From D towards DQG, one inequality at a time: HBeBe with Be1–Be2 at 4.3 Å, (3e, 7o)

The model geometry is linear, with these bond lengths in Å: Be1–Be2 2.16; Be2–H 1.35. From there Be1–Be2 is set to 4.3 Å, the pieces moving rigidly. H is the Coulomb Hamiltonian of 3 electrons in the 7 natural orbitals of a ²A₁ CASSCF/6-31G solution, with 3 inner orbitals (3 a₁) kept full. This finite model is defined by its integrals in double precision, and its lower bounds say nothing about the continuum.

Orbitals (C2v labels; main atomic weights):
1 (a₁): Be1 2sσ
2 (a₁): σ on Be2; Be2 2s 60%, Be2 2p 30%
3 (b₁), 4 (b₂): Be1 2pπ
5 (a₁): Be1 2pσ
6 (b₁), 7 (b₂): Be2 2pπ

The determinant Φ with occupations |2100000⟩ and unpaired spins up lies at −29.7089 hartree. E is H's lowest doublet eigenvalue, in millihartree (mEh) from there, and −E will be called the correlation energy. Starting from the D lower bound, how much does each short violated inequality of type Q or G buy?

Energy bounds are rounded outwards (lower ones down, upper ones up). The gaps and percentages that follow come from the printed numbers.

⟨H⟩ is linear in the one- and two-electron density matrices (the moments), so its minimum under conditions that every state obeys is a lower bound, here certified in interval arithmetic. The minimizing moments are called the optimum. With annihilators a, occupations n = a†a and their total N, ⟨B†B⟩ ≥ 0 for any linear combination B of monomials aa (D), a†a† (Q) or a†a (G). With S_z = S = 1/2, the sum rules are ⟨X(N↑ − 2)⟩ = ⟨X(N↓ − 1)⟩ = ⟨XS₊⟩ = 0 for X = 1 or a†a.

Full CI (32 ²A₁ functions) gives a state Ψ with the leading weights |2100000⟩ 0.898, |0120000⟩ 0.034, |0102000⟩ 0.034, |0100200⟩ 0.031, |0200100⟩ 0.00098, |1100100⟩ 0.00071 and occupations 1.799, 0.999, 0.068, 0.068, 0.065, 0.000, 0.000. Ψ proves E ≤ −45.4673 and is numerically exact, so a lower bound's gap to that is its own slack. D gives E ≥ −124.5, a gap of 174% of the correlation energy, and DQG gives E ≥ −45.4886 (0.047%, in 0.4 s). Each step below finds a few monomials that expose a violation in the last optimum, imposes the condition on all their combinations (a small block of its matrix), and minimizes again. Progress is given as a share of the way from D to DQG. Moments are uncertified, and those of the D optimum include the occupations 1.447, 1.489, 0.001, 0.001, 0.059, 0.001, 0.001.

Step 1. The optimum violates Q on orbital 2 [σ on Be2]. For B = a†₂↑a†₂↓, B†B = (1−n₂↑)(1−n₂↓) = 1 − n₂↑ − n₂↓ + n₂↑n₂↓ has the mean 0.002 in Ψ, but −0.457 in that optimum. Then E ≥ −69.7, up by 54.8, and 69% of the way.

Step 2. The optimum violates G on orbitals 1 [Be1 2sσ] and 2 [σ on Be2]. For B = a†₁↑a₂↓, B†B = (1−n₁↑)n₂↓ = n₂↓ − n₁↑n₂↓ has the mean 0.001 in Ψ, but −0.145 in that optimum. Then E ≥ −65.3, up by 4.4, and 75% of the way.

Step 3. The optimum violates G on orbitals 1 [Be1 2sσ] and 2 [σ on Be2]. Take B₁ = a†₁↑a₁↓ and B₂ = a†₂↑a₁↓.
rounded mean of | Ψ | after step 2
B₁†B₁ = (1−n₁↑)n₁↓ = n₁↓ − n₁↑n₁↓ | 0.000 | 0.056
B₂†B₂ = n₁↓(1−n₂↑) = n₁↓ − n₁↓n₂↑ | 0.000 | −0.021
B₁†B₂ = −n₁↓a†₂↑a₁↑ | 0.000 | 0.229
The last column's −0.021 for B₂ is already impossible, and the cross term makes it worse. For B = B₁ − B₂, ⟨B†B⟩ = 0.056 − 0.021 − 2×0.229 = −0.423, against 0.000 in Ψ. Then E ≥ −53.0, up by 12.3, and 90% of the way.

Step 4. The optimum violates G on orbitals 1 [Be1 2sσ], 2 [σ on Be2] and 5 [Be1 2pσ]. Take B₁ = a†₁↑a₅↓ and B₂ = a†₂↑a₁↓.
rounded mean of | Ψ | after step 3
B₁†B₁ = (1−n₁↑)n₅↓ = n₅↓ − n₁↑n₅↓ | 0.031 | 0.062
B₂†B₂ = n₁↓(1−n₂↑) = n₁↓ − n₁↓n₂↑ | 0.000 | 0.006
B₁†B₂ = a†₅↓a₁↑a†₂↑a₁↓ = −a†₂↑a†₅↓a₁↓a₁↑ | 0.001 | 0.249
For B = B₁ − B₂, the last column gives ⟨B†B⟩ = 0.062 + 0.006 − 2×0.249 = −0.430, against 0.029 in Ψ. Then E ≥ −49.9, up by 3.1, and 94% of the way.

Step 5. The optimum violates G on orbitals 1 [Be1 2sσ], 2 [σ on Be2] and 5 [Be1 2pσ]. Take B₁ = a†₂↑a₁↓ and B₂ = a†₂↑a₅↓.
rounded mean of | Ψ | after step 4
B₁†B₁ = n₁↓(1−n₂↑) = n₁↓ − n₁↓n₂↑ | 0.000 | 0.011
B₂†B₂ = (1−n₂↑)n₅↓ = n₅↓ − n₂↑n₅↓ | 0.000 | −0.014
B₁†B₂ = (1 − n₂↑)a†₁↓a₅↓ | 0.000 | −0.074
The last column's −0.014 for B₂ is already impossible, and the cross term makes it worse. For B = B₁ + B₂, ⟨B†B⟩ = 0.011 − 0.014 − 2×0.074 = −0.151, against 0.000 in Ψ. Then E ≥ −48.2, up by 1.7, and 97% of the way.

Step 6. The optimum violates G on orbitals 1 [Be1 2sσ], 2 [σ on Be2], 3 [Be1 2pπ] and 6 [Be2 2pπ]. Take B₁ = a†₃↑a₁↑, B₂ = a†₁↓a₃↓ and B₃ = a†₂↑a₆↑.
rounded mean of | Ψ | after step 5
B₁†B₁ = n₁↑(1−n₃↑) = n₁↑ − n₁↑n₃↑ | 0.900 | 0.893
B₂†B₂ = (1−n₁↓)n₃↓ = n₃↓ − n₁↓n₃↓ | 0.034 | 0.029
B₃†B₃ = (1−n₂↑)n₆↑ = n₆↑ − n₂↑n₆↑ | 0.000 | 0.016
B₁†B₂ = a†₁↑a₃↑a†₁↓a₃↓ = a†₁↑a†₁↓a₃↓a₃↑ | −0.173 | −0.174
B₁†B₃ = a†₁↑a₃↑a†₂↑a₆↑ = a†₁↑a†₂↑a₆↑a₃↑ | 0.008 | 0.104
B₂†B₃ = a†₃↓a₁↓a†₂↑a₆↑ = −a†₂↑a†₃↓a₆↑a₁↓ | −0.001 | 0.017
For B = B₁ + 3B₂ − 3B₃, the last column gives ⟨B†B⟩ = 0.893 + 9×0.029 + 9×0.016 − 6×0.174 − 6×0.104 − 18×0.017 = −0.676, against 0.138 in Ψ. Then E ≥ −47.9, up by 0.3, and 97% of the way.

Step 7. The optimum violates G on orbitals 1 [Be1 2sσ], 2 [σ on Be2], 4 [Be1 2pπ] and 7 [Be2 2pπ]. Take B₁ = a†₄↑a₁↑, B₂ = a†₁↓a₄↓ and B₃ = a†₂↑a₇↑.
rounded mean of | Ψ | after step 6
B₁†B₁ = n₁↑(1−n₄↑) = n₁↑ − n₁↑n₄↑ | 0.900 | 0.890
B₂†B₂ = (1−n₁↓)n₄↓ = n₄↓ − n₁↓n₄↓ | 0.034 | 0.029
B₃†B₃ = (1−n₂↑)n₇↑ = n₇↑ − n₂↑n₇↑ | 0.000 | 0.017
B₁†B₂ = a†₁↑a₄↑a†₁↓a₄↓ = a†₁↑a†₁↓a₄↓a₄↑ | −0.173 | −0.175
B₁†B₃ = a†₁↑a₄↑a†₂↑a₇↑ = a†₁↑a†₂↑a₇↑a₄↑ | 0.008 | 0.105
B₂†B₃ = a†₄↓a₁↓a†₂↑a₇↑ = −a†₂↑a†₄↓a₇↑a₁↓ | −0.001 | 0.017
For B = B₁ + 3B₂ − 3B₃, the last column gives ⟨B†B⟩ = 0.890 + 9×0.029 + 9×0.017 − 6×0.175 − 6×0.105 − 18×0.017 = −0.682, against 0.138 in Ψ. Then E ≥ −47.4, up by 0.5, and 98% of the way.

Step 8. The optimum violates G on orbitals 1 [Be1 2sσ] and 2 [σ on Be2]. Take B₁ = a†₂↑a₁↓ and B₂ = a†₁↑a₂↓.
rounded mean of | Ψ | after step 7
B₁†B₁ = n₁↓(1−n₂↑) = n₁↓ − n₁↓n₂↑ | 0.000 | 0.005
B₂†B₂ = (1−n₁↑)n₂↓ = n₂↓ − n₁↑n₂↓ | 0.001 | 0.000
B₁†B₂ = a†₁↓a₂↑a†₁↑a₂↓ = −a†₁↑a†₁↓a₂↓a₂↑ | 0.000 | 0.024
In the last column B₂ has a mean square of about zero, which by Cauchy–Schwarz leaves no room for such a cross term. For B = B₁ − B₂, ⟨B†B⟩ = 0.005 + 0.000 − 2×0.024 = −0.043, against 0.001 in Ψ. Then E ≥ −47.3, up by 0.1, and 98% of the way.

Step 9. The optimum violates G on orbitals 1 [Be1 2sσ] and 5 [Be1 2pσ]. Take B₁ = a†₅↑a₁↓ and B₂ = a†₁↑a₅↓.
rounded mean of | Ψ | after step 8
B₁†B₁ = n₁↓(1−n₅↑) = n₁↓ − n₁↓n₅↑ | 0.898 | 0.895
B₂†B₂ = (1−n₁↑)n₅↓ = n₅↓ − n₁↑n₅↓ | 0.031 | 0.023
B₁†B₂ = a†₁↓a₅↑a†₁↑a₅↓ = −a†₁↑a†₁↓a₅↓a₅↑ | 0.167 | 0.170
For B = B₁ − 4B₂, the last column gives ⟨B†B⟩ = 0.895 + 16×0.023 − 8×0.170 = −0.097, against 0.058 in Ψ. Then E ≥ −46.9, up by 0.4, and 98% of the way.

Step 10. The optimum violates G on orbitals 1 [Be1 2sσ], 2 [σ on Be2], 3 [Be1 2pπ] and 6 [Be2 2pπ]. Take B₁ = a†₃↓a₁↓, B₂ = a†₁↑a₃↑ and B₃ = a†₂↑a₆↑.
rounded mean of | Ψ | after step 9
B₁†B₁ = n₁↓(1−n₃↓) = n₁↓ − n₁↓n₃↓ | 0.898 | 0.890
B₂†B₂ = (1−n₁↑)n₃↑ = n₃↑ − n₁↑n₃↑ | 0.034 | 0.031
B₃†B₃ = (1−n₂↑)n₆↑ = n₆↑ − n₂↑n₆↑ | 0.000 | 0.008
B₁†B₂ = a†₁↓a₃↓a†₁↑a₃↑ = a†₁↑a†₁↓a₃↓a₃↑ | −0.173 | −0.171
B₁†B₃ = a†₁↓a₃↓a†₂↑a₆↑ = a†₁↓a†₂↑a₆↑a₃↓ | 0.008 | 0.033
B₂†B₃ = a†₃↑a₁↑a†₂↑a₆↑ = −a†₂↑a†₃↑a₆↑a₁↑ | −0.002 | 0.007
For B = B₁ + 4B₂ − 3B₃, the last column gives ⟨B†B⟩ = 0.890 + 16×0.031 + 9×0.008 − 8×0.171 − 6×0.033 − 24×0.007 = −0.276, against 0.058 in Ψ. Then E ≥ −46.8, up by 0.1, and 98% of the way.

Some later steps, taken in the same way:
step | type | the block's lowest eigenvalue | E ≥ | of the way | gap over −E
15 | G | −0.0039 | −46.2 | 99.1% | 1.6%
20 | G | −0.0010 | −45.9 | 99.5% | 0.95%
30 | G | −0.00057 | −45.8 | 99.6% | 0.73%
40 | G | −0.000019 | −45.8 | 99.6% | 0.73%

At step 10, withdrawing the block of step 1, 2, 3, 4, 5, 6, 7, 8, 9 or 10 would cost under 0.1, under 0.1, 1.3, 2.3, 2.2, 0.5, 0.5, 0.2, 0.4 or 0.1 mEh. After step 40, the whole matrix still has an eigenvalue of −0.0017 in G.